Raising a 2-RDM bound without knowing the answer: the valence electrons of GaN at 4.40 Å

GaN, with its nuclei 4.40 Å apart along z. We keep 8 electrons in 8 localized ROHF/def2-TZVP orbitals of the triplet, and freeze the other 30. Filled in the mean field: 1 = s(N), 2 = s(Ga), 3 = πx(Ga–N). Half filled: 4 = pz(N), 5 = py(N). Empty: 6 = py(Ga), 7 = πx*(Ga–N), 8 = pz(Ga).

H = Σ h_pq E_pq + ½ Σ (pq|rs)(E_pq E_rs − δ_qr E_ps), where E_pq = a_p†a_q + b_p†b_q, and a and b annihilate up and down electrons. Our bounds are for this finite model, defined by these rounded integrals, with h_pq = h_qp, (pq|rs) = (qp|rs) = (rs|pq) and all others zero. Repulsion integrals under 2 were replaced by their mean field. All energies are in millihartree.
h11 = −3756, h22 = −1713, h33 = −2821, h44 = −3219, h55 = −3234, h66 = −1363, h77 = −1668, h88 = −1443, h12 = −3, h14 = 11, h18 = 52, h24 = 16, h28 = −115, h37 = 668, h48 = −150, h56 = 31
(11|11) = 665, (11|22) = 119, (11|33) = 526, (11|44) = 629, (11|55) = 636, (11|66) = 117, (11|77) = 202, (11|88) = 135, (22|22) = 383, (22|33) = 144, (22|44) = 121, (22|55) = 117, (22|66) = 328, (22|77) = 297, (22|88) = 327, (33|33) = 457, (33|44) = 486, (33|55) = 490, (33|66) = 137, (33|77) = 207, (33|88) = 151, (44|44) = 642, (44|55) = 584, (44|66) = 119, (44|77) = 195, (44|88) = 138, (55|55) = 656, (55|66) = 116, (55|77) = 193, (55|88) = 132, (66|66) = 317, (66|77) = 256, (66|88) = 280, (77|77) = 275, (77|88) = 258, (88|88) = 316
(13|13) = 101, (14|14) = 127, (15|15) = 129, (17|17) = 21, (18|18) = 2, (23|23) = 8, (26|26) = 69, (27|27) = 59, (28|28) = 68, (34|34) = 25, (35|35) = 25, (36|36) = 2, (37|37) = 89, (38|38) = 3, (45|45) = 32, (47|47) = 5, (48|48) = 5, (57|57) = 5, (67|67) = 15, (68|68) = 18, (78|78) = 15
(11|18) = −13, (11|24) = −3, (11|28) = 20, (11|37) = −183, (11|48) = 44, (11|56) = −9, (22|14) = −12, (22|24) = 3, (22|28) = −3, (22|37) = 68, (22|48) = −12, (22|56) = 2, (33|18) = −9, (33|24) = −3, (33|28) = 18, (33|37) = −141, (33|48) = 30, (33|56) = −6, (44|14) = 8, (44|18) = −11, (44|24) = −4, (44|28) = 21, (44|37) = −164, (44|48) = 44, (44|56) = −8, (55|14) = 4, (55|18) = −12, (55|24) = −3, (55|28) = 20, (55|37) = −167, (55|48) = 40, (55|56) = −9, (66|14) = −11, (66|24) = 2, (66|28) = 2, (66|37) = 54, (66|48) = −10, (66|56) = 2, (77|14) = −8, (77|24) = 2, (77|28) = 5, (77|37) = 25, (77|48) = −2, (88|14) = −15, (88|28) = 7, (88|37) = 48, (88|48) = −12, (88|56) = 2
(13|17) = −46, (13|27) = 2, (13|78) = 2, (14|18) = 12, (14|28) = −4, (14|37) = −6, (15|16) = −2, (15|26) = 2, (15|45) = 2, (15|58) = −3, (18|37) = 4, (23|27) = 22, (24|28) = −4, (24|37) = 2, (26|68) = 2, (27|38) = 2, (27|78) = 2, (28|37) = −5, (34|38) = 2, (34|47) = −11, (34|78) = −2, (35|57) = −11, (36|67) = 6, (37|48) = −17, (37|56) = 3, (38|78) = 6, (45|58) = 3

We want a good lower bound on the energy E of the lowest triplet, and will compare with a trial state only at the end. The variational 2-RDM (two-electron reduced density matrix) lower bound, or bootstrap, is a semidefinite program. Its unknowns are the one- and two-body moments (expectation values), and it minimizes ⟨H⟩ under conditions that the true state meets. The moments that it finds, the minimizer, need not be those of any state. They can be taken real, and averaged over spin rotations and the changes of orbitals' signs that leave H unchanged. For an open shell, averaging over rotations makes the program smaller but the bound weaker. We start with the sum rules ⟨N⟩ = 8, ⟨E_pq N⟩ = 8⟨E_pq⟩ and ⟨S²⟩ = 2, and with ⟨O†O⟩ ≥ 0 for every O that removes two electrons (the P condition), adds two (Q) or moves one (G). At each step we try further conditions, going on to larger ones, up to a limit, if none gains much. We shortlist them by their results, and from that list keep the cheapest that gains at least two thirds as much as the best.

For orbital 1, say, α1 = a1†a1, β1 = b1†b1, α1′ = 1 − α1, n1 = E11, m1 = 2 − n1, q1 = n1 − 1, S1 is its spin, and z1, s1 and d1 project on zero, single and double occupation. Numbers are computed in floating point unless they are called proved. Proved bounds are rounded outwards. Unproved energies and gains can be off by 1 in their last digit, as we round them so that they add up. Working uses the printed numbers, an expectation value given without working uses the unrounded moments, and a 0 may be a small number rounded.

Step 1. P, Q and G give −13531.167. We show a few of the moments, rounded, in units of 10⁻⁴.
moment | meaning | minimizer
n6 | electrons in py(Ga) | 3847
n8 | electrons in pz(Ga) | 3189
n7 | electrons in πx*(Ga–N) | 2210
q3n7 | excess electrons in πx(Ga–N) times electrons in πx*(Ga–N) | −1518
q4n6 | excess electrons in pz(N) times electrons in py(Ga) | 1482
m2n6 | holes in s(Ga) times electrons in py(Ga) | 1084
S5·S6 | spin correlation of py(N) and py(Ga) | −2474
S3·S6 | spin correlation of πx(Ga–N) and py(Ga) | −2200
S4·S5 | spin correlation of pz(N) and py(N) | 1893
E73 | an electron from πx(Ga–N) to πx*(Ga–N) | −2955
E72² | a pair from s(Ga) to πx*(Ga–N) | −2136
E82² | a pair from s(Ga) to pz(Ga) | −2071

Erdahl's T1 condition is ⟨O†O + OO†⟩ ≥ 0 for any sum O of products of three annihilators. The three-body terms cancel. T2 is like T1, but for products of a creator followed by two annihilators. The negative eigenvalues of the whole T1 matrix, over spin orbitals, add up to −12626 in those units, with most weight on products of the orbitals 346 (7%), 268 (6%), 448 (5%) and 348 (5%). Those of T2 add up to −31934, led by 6†56 (5%), 6†36 (4%), 4†36 (3%) and 3†26 (2%).

To find the numbered tests, we scan thousands of simple inequalities at the minimizer, and pick a few that it breaks, favouring short ones with a large estimated gain.

(1) X = n6 + n8 − m2, the electrons in s(Ga), py(Ga) and pz(Ga) less 2, takes integer values, so X² ≥ X.
⟨X⟩ = ⟨n6 + n8 − m2⟩ = 3847 + 3189 − 938 = 6098
⟨X²⟩ = ⟨m2 + n6 + n8 + 2 z2 + 2 d6 + 2 d8 − 2 m2n6 − 2 m2n8 + 2 n6n8⟩ = 938 + 3847 + 3189 + 2(451) + 2(102) + 2(143) − 2(1084) − 2(1084) + 2(38) = 5106
⟨½X(X − 1)⟩ = ½(5106) − ½(6098) = −496, which is impossible.

(2) X = β2′ + β6 + β8 − α2′ takes integer values, so X(X − 1) ≥ 0.
⟨½X(X − 1)⟩ = ⟨α2′ − α2′β2′ − α2′β6 + β2′β6 − α2′β8 + β2′β8 + β6β8⟩ = 469 − 451 − 319 + 223 − 307 + 235 + 12 = −138, which is impossible.

T2′ extends T2 by letting each of its two squares add its own single annihilators, on any of the same orbitals, to O. Three sets in braces give the orbitals for each of O's three factors. Doublet or quartet limits O to that spin. We can ask that a few orbitals have a positive reduced density matrix, with only the electron numbers and spins that the other orbitals can complete. Its higher moments are new unknowns, shared with any other condition on those orbitals. A triangle inequality says that the probabilities of an occupation pattern on three spin orbitals and of its opposite have a nonnegative sum.
A condition's cost is its number of Lagrange multipliers: one for an equation or inequality, and r(r + 1)/2 for each spin block with r rows, which makes 6304 for P, Q and G. Its least eigenvalue is that of its matrix at the current minimizer, in the moments' units, with a row for each distinct product of operators. Its gain is the rise in the bound when we add it and solve again. A density matrix has a row for each allowed state. Higher moments are chosen to make the least eigenvalue as large as possible, even where kept conditions share them.
To search for good orbitals for a type of condition, we estimate the gains of many choices, solve with up to three of the most promising, and list the best. Other candidates may just take the orbitals of a numbered test. In all we solve with 13 conditions, and list 11.
condition | cost | least eigenvalue | gain
(2) alone | 1 | – | 0.759
doublet T2 on {4,8}†{5,6}{5,6} | 36 | −496 | 0.207
(1) for every choice of orbitals | 56 | – | 0.830
density matrix of {2,6,8} | 105 | −18 | 2.209
doublet T1 on {6,8}{2,5,8}{2,5,8} | 120 | −273 | 1.146
(2) for every choice of orbitals | 168 | – | 0.842
density matrices of {2,3,6}, {2,5,8} and {2,6,8} | 315 | −18 | 2.378
T2′ on {2,8}†{2}{3,6,7,8} | 387 | −189 | 2.644
density matrices of all pairs | 420 | −79 | 2.635
density matrix of {2,3,6,8} | 943 | −4.7 | 2.465
all triangle inequalities | 1120 | −304 | 1.262
We keep the density matrix of {2,6,8}, and the bound rises to −13528.958.

Step 2. From here on we mostly pick moments that have changed a lot, or that a test below depends on.
moment | meaning | last minimizer | minimizer
m2 | holes in s(Ga) | 938 | 900
S2·S7 | spin correlation of s(Ga) and πx*(Ga–N) | −3 | 125
S5·S6 | spin correlation of py(N) and py(Ga) | −2474 | −975
S5·S7 | spin correlation of py(N) and πx*(Ga–N) | 117 | −1036
E73² | a pair from πx(Ga–N) to πx*(Ga–N) | −362 | −1477

The negative eigenvalues of T1 add up to −11063, led by 448 (7%), 248 (6%), 278 (5%) and 337 (5%). Those of T2 add up to −28986, led by 6†56 (2%), 8†48 (2%), 2†27 (2%) and 6†36 (2%).

(3) The spin of πx*(Ga–N) can couple to s(Ga) only while that holds one electron, and S2·S7 is −¾ in a singlet and ¼ in a triplet. So S2·S7 ≤ ¼ s2.
⟨¼ s2 − S2·S7⟩ = ¼(30) − 125 = −117.5, which is impossible.

(4) W = S2·S3 − 3 S2·S7 vanishes unless s(Ga) has an unpaired electron. If only orbital 3 has one too, W ≥ −¾, and if only 7 has, W ≥ −¾. If both have, W is −½ in the quartet and ½ ± ½√13 in the doublets. So, rounding down, W ≥ −(11/8) s2.
⟨(11/8) s2 + S2·S3 − 3 S2·S7⟩ = (11/8)(30) + (−76) − 3(125) ≈ −410, which is impossible.

We solve with 12 conditions, and list 8.
condition | cost | least eigenvalue | gain
(3) alone | 1 | – | 0.567
doublet T2 on {2,8}†{2}{3,7} | 36 | −212 | 1.723
(3) for every choice of orbitals | 56 | – | 0.567
density matrix of {2,3,7} | 105 | −20 | 1.896
density matrices of {2,3,7}, {2,5,7} and {2,7,8} | 315 | −20 | 2.039
T2′ on {2}†{2,8}{3,4,7,8} | 353 | −224 | 2.105
T2′ on {2,8}†{2}{3,6,7,8} | 387 | −224 | 1.930
doublet T1 on {2,4,5}{3,4,7}{3,4,6,8} | 1540 | −496 | 3.434
We keep doublet T1 on {2,4,5}{3,4,7}{3,4,6,8}, and the bound rises to −13525.524.

Step 3.
moment | meaning | last minimizer | minimizer
z2 | s(Ga) empty | 435 | 478
S3·S8 | spin correlation of πx(Ga–N) and pz(Ga) | −147 | −1193
S4·S6 | spin correlation of pz(N) and py(Ga) | 72 | −705
E72E38 | electrons from s(Ga) to πx*(Ga–N) and from pz(Ga) to πx(Ga–N) | −104 | −854
E84E37 | electrons from pz(N) to pz(Ga) and from πx*(Ga–N) to πx(Ga–N) | −3069 | −1185

The negative eigenvalues of T1 add up to −5060, led by 337 (13%), 556 (11%), 357 (8%) and 356 (5%). Those of T2 add up to −14072, led by 3†26 (7%), 8†48 (6%), 8†58 (6%) and 2†23 (4%).

(5) This tests the amplitude for moving two electrons from s(Ga) and pz(Ga) to πx(Ga–N) and πx*(Ga–N) with the T2 operators u = b2†a2b7, v = b3†a2b8, w = a8†a2a3 and x = b8†a2b7, writing (u,v) for ⟨u†v + vu†⟩.
(u,u) = ⟨α2β2′β7 + α2′β2β7′⟩ = ⟨α2′ − α2′β2′ − α2′β7 + β2′β7⟩ = 489 − 478 − 255 + 257 = 13
(v,v) = ⟨α2β3′β8 + α2′β3β8′⟩ = ⟨β8 + α2′β3 − α2′β8 − β3β8⟩ = 1410 + 102 − 245 − 215 = 1052
(w,w) = ⟨α2α3α8′ + α2′α3′α8⟩ = ⟨α3 − α2′α3 + α2′α8 − α3α8⟩ = 5075 − 127 + 253 − 215 = 4986
(x,x) = ⟨α2β7β8′ + α2′β7′β8⟩ = ⟨β7 − α2′β7 + α2′β8 − β7β8⟩ = 2108 − 255 + 245 − 61 = 2037
(u,v) = ⟨−b3†b7†b8b2⟩ = −257
(u,w) = ⟨a8†b7†b2a3⟩ = −224
(u,x) = ⟨b8†b2α2′ − b8†b2β7⟩ = −36 − 94 = −130
(v,w) = ⟨a8†b8†b3a3⟩ = −14
(v,x) = 0
(w,x) = ⟨a8†b7†b8a3⟩ = −350
For O = 15u + 3v + w + x, (O,O) = 225(13) + 9(1052) + 4986 + 2037 + 90(−257) + 30(−224) + 30(−130) + 6(−14) + 6(0) + 2(−350) = −15118, which is impossible.

(6) The spin of pz(Ga) can't pair fully with πx(Ga–N), pz(N) and py(N) at once. They have spin j ≤ 3/2, and its product with a spin ½ is at least −(j + 1)/2. So S8·(S3 + S4 + S5) ≥ −(5/4) s8.
⟨(5/4) s8 + S3·S8 + S4·S8 + S5·S8⟩ = (5/4)(2437) + (−1193) + (−1572) + (−1536) ≈ −1255, which is impossible.

We solve with 8 conditions, and list 6.
condition | cost | least eigenvalue | gain
(5) alone | 1 | – | 0.157
doublet T1 on {3,7}{2,7,8}{3,4,8} | 351 | −416 | 0.554
density matrices of all pairs | 420 | −80 | 0.158
density matrix of {2,3,7,8} | 943 | −6.7 | 2.336
density matrix of {3,4,5,8} | 943 | −8.6 | 0.255
doublet T2 on {2,3,4,8}†{2,3,7,8}{2,3,7,8} | 2080 | −311 | 0.587
We keep the density matrix of {2,3,7,8}, and the bound rises to −13523.188.

Step 4.
moment | meaning | last minimizer | minimizer
q5 | excess electrons in py(N) | 526 | 618
m2q5 | holes in s(Ga) times excess electrons in py(N) | −64 | −551
S4·S7 | spin correlation of pz(N) and πx*(Ga–N) | −154 | 387
S5·S7 | spin correlation of py(N) and πx*(Ga–N) | −531 | 162
E72² | a pair from s(Ga) to πx*(Ga–N) | −1735 | −2113

The negative eigenvalues of T1 add up to −2822, led by 556 (16%), 268 (8%), 356 (7%) and 456 (5%). Those of T2 add up to −11248, led by 8†48 (9%), 6†36 (9%), 8†58 (7%) and 2†55 (5%).

(7) An orbital that is empty or doubly occupied acts as a spin ½ (Anderson's pseudospin), which adding a pair flips. W = ¼[(n2 − 1)(n5 − 1) − (E25² + E52²)] is a product of the pseudospins of s(Ga) and py(N). It is ¼ or −¾ if neither is singly occupied, and otherwise 0. So W ≤ ¼(1 − s5).
⟨¼(1 − s5) − W⟩ = ⟨¼ − ¼ q5 − ¼ s5 + ¼ m2q5 + ½ E52²⟩ = 2500 − ¼(618) − ¼(9377) + ¼(−551) + ½(−7) = −140, which is impossible.

Braces limit O to some orbitals.
We solve with 16 conditions, and list 11.
condition | cost | least eigenvalue | gain
(7) alone | 1 | – | 0.068
doublet T2 on {2,4}†{5}{5} | 3 | −301 | 0.084
density matrix of {2,5} | 15 | −70 | 0.075
T2′ on {2,4}†{2,5,8}{4,5,8} | 744 | −301 | 0.202
density matrix of {2,4,5,8} | 943 | −6.1 | 1.000
doublet T2 on {2,4}†{2,5,8}{1,2,4,5,7,8} | 1485 | −301 | 0.229
T2 on {2,5,8}†{2,3,4,5}{2,3,5,6,8} | 5274 | −284 | 0.242
T2′ on {1,2,4,5,6,8}†{4,5}{2,4,5,6,8} | 6789 | −307 | 0.331
T1 on {2,3,4,5,6,7,8} | 6958 | −246 | 0.614
T2 on {1,2,4,5,8}†{1,5,6,8}{2,4,5,6,8} | 14575 | −306 | 0.383
all of T1 | 15792 | −247 | 0.669
We keep the density matrix of {2,4,5,8}, and the bound rises to −13522.188.

Step 5.
moment | meaning | last minimizer | minimizer
n7n8 | electrons in πx*(Ga–N) times electrons in pz(Ga) | 551 | 483
S3·S6 | spin correlation of πx(Ga–N) and py(Ga) | −1485 | −1806
S4·S7 | spin correlation of pz(N) and πx*(Ga–N) | 387 | −576
S5·S8 | spin correlation of py(N) and pz(Ga) | −1656 | −850
E73 | an electron from πx(Ga–N) to πx*(Ga–N) | −2549 | −2610

The negative eigenvalues of T1 add up to −3765, led by 556 (10%), 347 (7%), 267 (6%) and 268 (6%). Those of T2 add up to −9610, led by 6†36 (11%), 6†46 (3%), 6†56 (3%) and 8†48 (3%).

(8) While py(Ga) holds one electron, the other orbitals have spin ½ or 3/2, to make 1 in all. Then S6·S = ½(S² + S6² − (S − S6)²) is 1 or −½. So S6·S ≥ −½ s6.
⟨S6·S⟩ = ⟨¾ s6 + S1·S6 + S2·S6 + S3·S6 + S4·S6 + S5·S6 + S6·S7 + S6·S8⟩ = ¾(2879) + 0 + 0 + (−1806) + (−1237) + (−1260) + (−306) + 9 ≈ −2441
⟨½ s6 + S6·S⟩ = ½(2879) + (−2441) = −1001.5, which is impossible.

(9) X = α6 + α7 + α8 − α2′ takes integer values, so X(X − 1) ≥ 0.
⟨½X(X − 1)⟩ = ⟨α2′ − α2′α6 − α2′α7 − α2′α8 + α6α7 + α6α8 + α7α8⟩ = 554 − 284 − 283 − 284 + 41 + 25 + 91 = −140, which is impossible.

condition | cost | least eigenvalue | gain
(9) alone | 1 | – | 0.362
(8) alone | 1 | – | 0.047
(8) for every choice of orbitals | 8 | – | 0.047
density matrices of all pairs | 420 | −39 | 0.094
density matrices of {1,2,8}, {1,4,8}, {1,5,8} and {2,5,6} | 420 | −9.9 | 0.196
density matrix of {2,6,7,8} | 943 | −1.5 | 2.352
doublet T1 | 14196 | −314 | 0.587
all of T1 | 15792 | −314 | 0.612
T2′ on {3,4,5,6,7,8}†{3,4,5,7}{4,5,6,7,8} | 23271 | −575 | 0.570
We keep the density matrix of {2,6,7,8}, and the bound rises to −13519.836.

Step 6.
moment | meaning | last minimizer | minimizer
s5 | py(N) singly occupied | 9648 | 9721
S5·S6 | spin correlation of py(N) and py(Ga) | −1260 | −2202
S5·S7 | spin correlation of py(N) and πx*(Ga–N) | −337 | −965
E73 | an electron from πx(Ga–N) to πx*(Ga–N) | −2610 | −2522
E54E64 | electrons from pz(N) to py(N) and from pz(N) to py(Ga) | −94 | −167

The negative eigenvalues of T1 add up to −3638, led by 357 (11%), 556 (9%), 347 (7%) and 267 (6%). Those of T2 add up to −9934, led by 7†57 (7%), 7†47 (5%), 7†35 (3%) and 3†57 (3%).

(10) This tests the amplitude for moving two electrons from pz(N) to py(N) and py(Ga) with the T1 operators u = a5b5a6 and v = a4b4a5.
(u,u) = ⟨α5β5α6 + α5′β5′α6′⟩ = ⟨1 − α5 − β5 − α6 + α5β5 + α5α6 + β5α6⟩ = 10000 − 5136 − 5136 − 2412 + 276 + 414 + 1882 = −112, which is already impossible
(v,v) = ⟨α4β4α5 + α4′β4′α5′⟩ = ⟨1 − α4 − β4 − α5 + α4β4 + α4α5 + β4α5⟩ = 10000 − 5338 − 5338 − 5136 + 738 + 3479 + 1994 = 399
(u,v) = ⟨−a6†b5†b4a4⟩ = 84
For O = 4u − v, (O,O) = 16(−112) + 399 − 8(84) = −2065, which is impossible.

condition | cost | least eigenvalue | gain
(10) alone | 1 | – | 0.020
density matrix of {4,5,6} | 105 | −9.5 | 0.124
density matrices of all pairs | 420 | −34 | 0.068
density matrices of {1,2,4}, {1,4,8}, {1,5,8} and {3,5,7} | 420 | −23 | 0.636
all triangle inequalities | 1120 | −113 | 0.018
doublet T1 | 14196 | −411 | 0.641
all of T1 | 15792 | −411 | 0.662
T2′ on {3,4,5,6,7,8}†{3,4,5,6,8}{3,5,6,7,8} | 27531 | −731 | 0.589
We keep the density matrices of {1,2,4}, {1,4,8}, {1,5,8} and {3,5,7}, and the bound rises to −13519.200.

We stop here, as the conditions' gains have become small next to their total so far.

How much is still missing? The bound has risen by 11.967, while the sum of T2's negative eigenvalues, in units of 10⁻³, has gone from −3193 to −798. But that sum can't see what T2 itself misses, so a small one doesn't mean a small gap. To know, we need an upper bound.
A configuration lists the number of electrons in each orbital. The upper bound comes from a trial state, here the lowest triplet eigenvector, at −13505.477. Its main configurations, with their weights rounded down, are 22111001 77.8%, 22011011 13.4%, 22121000 4.9%, 20111201 1.0%, 20111021 0.94%, 22021010 0.58%. So the gap was 25.690 and is now 13.723, with 47% of it closed.

These six additions cost 4894. Leaving out each addition in turn would lose 0.000, 2.860, 4.051, 0.985, 2.252 and 0.636. So the density matrix of {2,6,8} could now be dropped. For comparison, P, Q and G would leave 20.707 with all of T1 at a cost of 15792, or 18.202 with all of T2′ at a cost of 164856.

For the member of the multiplet with Sz = S, which S₊ annihilates, instead of the average over rotations, P, Q and G alone would cost 18200 and leave an energy gap of 17.704.

For the conditions that we kept, the Lagrange multipliers write H as a constant plus terms with nonnegative expectation values (a sum-of-squares certificate, too long to print). Rounding them and the trial state, checking in exact arithmetic and rounding the result outwards proves −13519.201 ≤ E ≤ −13505.477.
Evaluating the certificate in the trial state shows where the remaining gap is, rounded so as to add up: 0.666 in P, 1.602 in Q, 8.849 in G, 0.004 in the density matrix of {2,6,8}, 0.783 in doublet T1 on {2,4,5}{3,4,7}{3,4,6,8}, 0.586 in the density matrix of {2,3,7,8}, 0.576 in the density matrix of {2,4,5,8}, 0.529 in the density matrix of {2,6,7,8} and 0.128 in the density matrices of {1,2,4}, {1,4,8}, {1,5,8} and {3,5,7}.